Building a superpotential for a spiked oscillator, one function at a time

In the continuum in three dimensions, H = −∇² + V(r) (ħ = 1, mass ½), with V(r) = r² + 1/r⁴. Bound the lowest level E with ℓ = 0 and with ℓ = 1 by factorizing H. Errors are relative to the kinetic energy.

Bounds are rounded outwards (lower ones down, upper ones up). Errors come from the printed numbers, unless stated otherwise.

For ℓ = 0 and any φ(r), let A = d/dr − 1/r + φ. On reduced radial functions H = A†A + L, where L = V + φ′ + 2φ/r − φ², so E ≥ inf L (Barta), as A†A ≥ 0. If the solution of Au = 0 has a finite norm and energy, it gives the upper bound ⟨L⟩. Maximizing inf L is a convex problem. Of 34 candidate terms, each step adds the one that does best and can be rounded and proved in interval arithmetic, with near ties going to the shorter formula. A few of the others, picked by rank, are compared with it, using unrounded and uncertified optima. The tables give each step's bounds, L at a few radii, and the time to round and prove the lower bound. Errors are measured from the middle of the node count's interval.

1. Alone, r leaves an error of 84%. Using r/√(25 + r²) instead would make it about the same, and using r/(25 + r²) instead would make it 1.1 times as large. With φ = 0.8r, L = 1/r⁴ + 2.4 + 0.36r² ≥ 3.35, tightest at r ≈ 1.3.
2. Adding 1/r² removes 84% of the error. That gain would be 99% as large with e^(−2r), 57% with r/(0.25 + r²) and 11% with √r. With φ = 0.88r − 1/r², L = 1.76/r + 2.64 + 0.2256r² ≥ 4.31, tightest at r ≈ 1.6. Here u = r exp(−1/r − 0.44r²).
3. Adding 1/(2 + r) removes 97% of the error. That gain would be 99% as large with r/(1 + r²), 79% with a constant and 39% with √r. With φ = 0.996r − 0.956/r² − 0.801/(2 + r), L = 0.086064/r⁴ + 1.904352/r + 2.988 + 0.007984r² − 1.531512/(r²(2 + r)) − 1.602/(r(2 + r)) + 1.595592r/(2 + r) + 0.159399/(2 + r)² ≥ 4.4882, tightest at r ≈ 1.8.
4. Adding e^(−2r) removes 93% of the error. That gain would be 96% as large with r e^(−r). With φ = r − 0.99/r² − 0.8136/(2 + r) + 0.2187e^(−2r), L = 0.0199/r⁴ + 1.98/r + 3 − 1.610928/(r²(2 + r)) − 1.6272/(r(2 + r)) + 1.6272r/(2 + r) + 0.15165504/(2 + r)² + 0.433026e^(−2r)/r² + 0.4374e^(−2r)/r − 0.4374e^(−2r) − 0.4374r e^(−2r) + 0.35586864e^(−2r)/(2 + r) − 0.04782969e^(−4r) ≥ 4.49376, tightest at r ≈ 0.69 and 1.6.
5. Adding r e^(−4r²) removes 79% of the error. That gain would be 78% as large with 1/√r. With φ = r − 0.9943/r² − 0.81114/(2 + r) + 0.2394e^(−2r) + 0.0155r e^(−4r²), φ′ = 1 + 1.9886/r³ + 0.81114/(2 + r)² − 0.4788e^(−2r) + 0.0155(1 − 8r²)e^(−4r²) and L ≥ 4.494091, tightest at r ≈ 1.5 and 2.4.

A validated node count gives 4.49417798 < E < 4.49417799, with a kinetic energy near 1.36.
step | lower | error | upper | error | L(0.6) | L(1) | L(1.5) | L(2) | L(3) | time
1 | 3.35 | 84% | ∞ | – | 10.25 | 3.76 | 3.41 | 3.90 | 5.65 | 4 ms
2 | 4.31 | 14% | 4.5005 | 0.46% | 5.65 | 4.63 | 4.32 | 4.42 | 5.26 | 10 ms
3 | 4.4882 | 0.44% | 4.494244 | 0.0049% | 4.5575 | 4.4915 | 4.4897 | 4.4893 | 4.5186 | 40 ms
4 | 4.49376 | 0.031% | 4.49417881 | 0.000061% | 4.49530 | 4.49436 | 4.49378 | 4.49381 | 4.49467 | 50 ms
5 | 4.494091 | 0.0064% | 4.494178039 | 4.0×10⁻⁶% | 4.494561 | 4.494125 | 4.494092 | 4.494141 | 4.494477 | 0.1 s

Refitting without one term multiplies the final unrounded error by 6800 (r), 1100 (1/r²), 760 (1/(2 + r)), 45 (e^(−2r)) and 4.9 (r e^(−4r²)). At step 3 the dual optimum (uncertified), the lowest-energy distribution that these terms can't rule out, puts probabilities 0.25 and 0.75 at r ≈ 0.835 and 1.78. Its ⟨r⟩ ≈ 1.54 and ⟨V⟩ ≈ 3.14 compare with the true 1.53 and 3.14.

For ℓ = 1, L = V + φ′ + 4φ/r − φ².

1. Alone, r leaves an error of 19%. Using r/√(25 + r²) instead would make it 1.2 times as large, and using r/(25 + r²) instead would make it 1.4 times as large. With φ = 0.94r, L = 1/r⁴ + 4.7 + 0.1164r² ≥ 5.15, tightest at r ≈ 1.6. Here u = r² exp(−0.47r²).
2. Adding 1/r² removes 96% of the error. That gain would be 84% as large with e^(−2r). With φ = 0.98r − 0.61/r², L = 0.6279/r⁴ − 1.22/r³ + 1.1956/r + 4.9 + 0.0396r² ≥ 5.542, tightest at r ≈ 0.95 and 1.9. Here u = r² exp(−0.61/r − 0.49r²).
3. Adding e^(−2r) removes 65% of the error. That gain would be 48% as large with r e^(−r²). With φ = 0.99r − 0.748/r² + 0.84e^(−2r), L = 0.440496/r⁴ − 1.496/r³ + 1.48104/r + 4.95 + 0.0199r² + 1.25664e^(−2r)/r² + 3.36e^(−2r)/r − 1.68e^(−2r) − 1.6632r e^(−2r) − 0.7056e^(−4r) ≥ 5.5532, tightest at r ≈ 1.1 and 2.5.

A validated node count gives 5.559167 < E < 5.559168, with a kinetic energy near 2.21.
step | lower | error | upper | error | L(0.6) | L(1.2) | L(1.6) | L(2.2) | L(3) | time
1 | 5.15 | 19% | 6.19 | 29% | 12.46 | 5.35 | 5.15 | 5.31 | 5.76 | 5 ms
2 | 5.542 | 0.78% | 5.5603 | 0.051% | 6.104 | 5.550 | 5.547 | 5.547 | 5.617 | 20 ms
3 | 5.5532 | 0.27% | 5.55932 | 0.0069% | 5.766 | 5.5535 | 5.5561 | 5.5541 | 5.5594 | 30 ms

At step 3 the dual optimum (uncertified), the lowest-energy distribution that these terms can't rule out, puts probabilities 0.65 and 0.35 at r ≈ 1.15 and 2.47. Its ⟨r⟩ ≈ 1.61 and ⟨V⟩ ≈ 3.38 compare with the true 1.66 and 3.35.

These factorizations alone put the excitation energy between 1.0590 and 1.0653.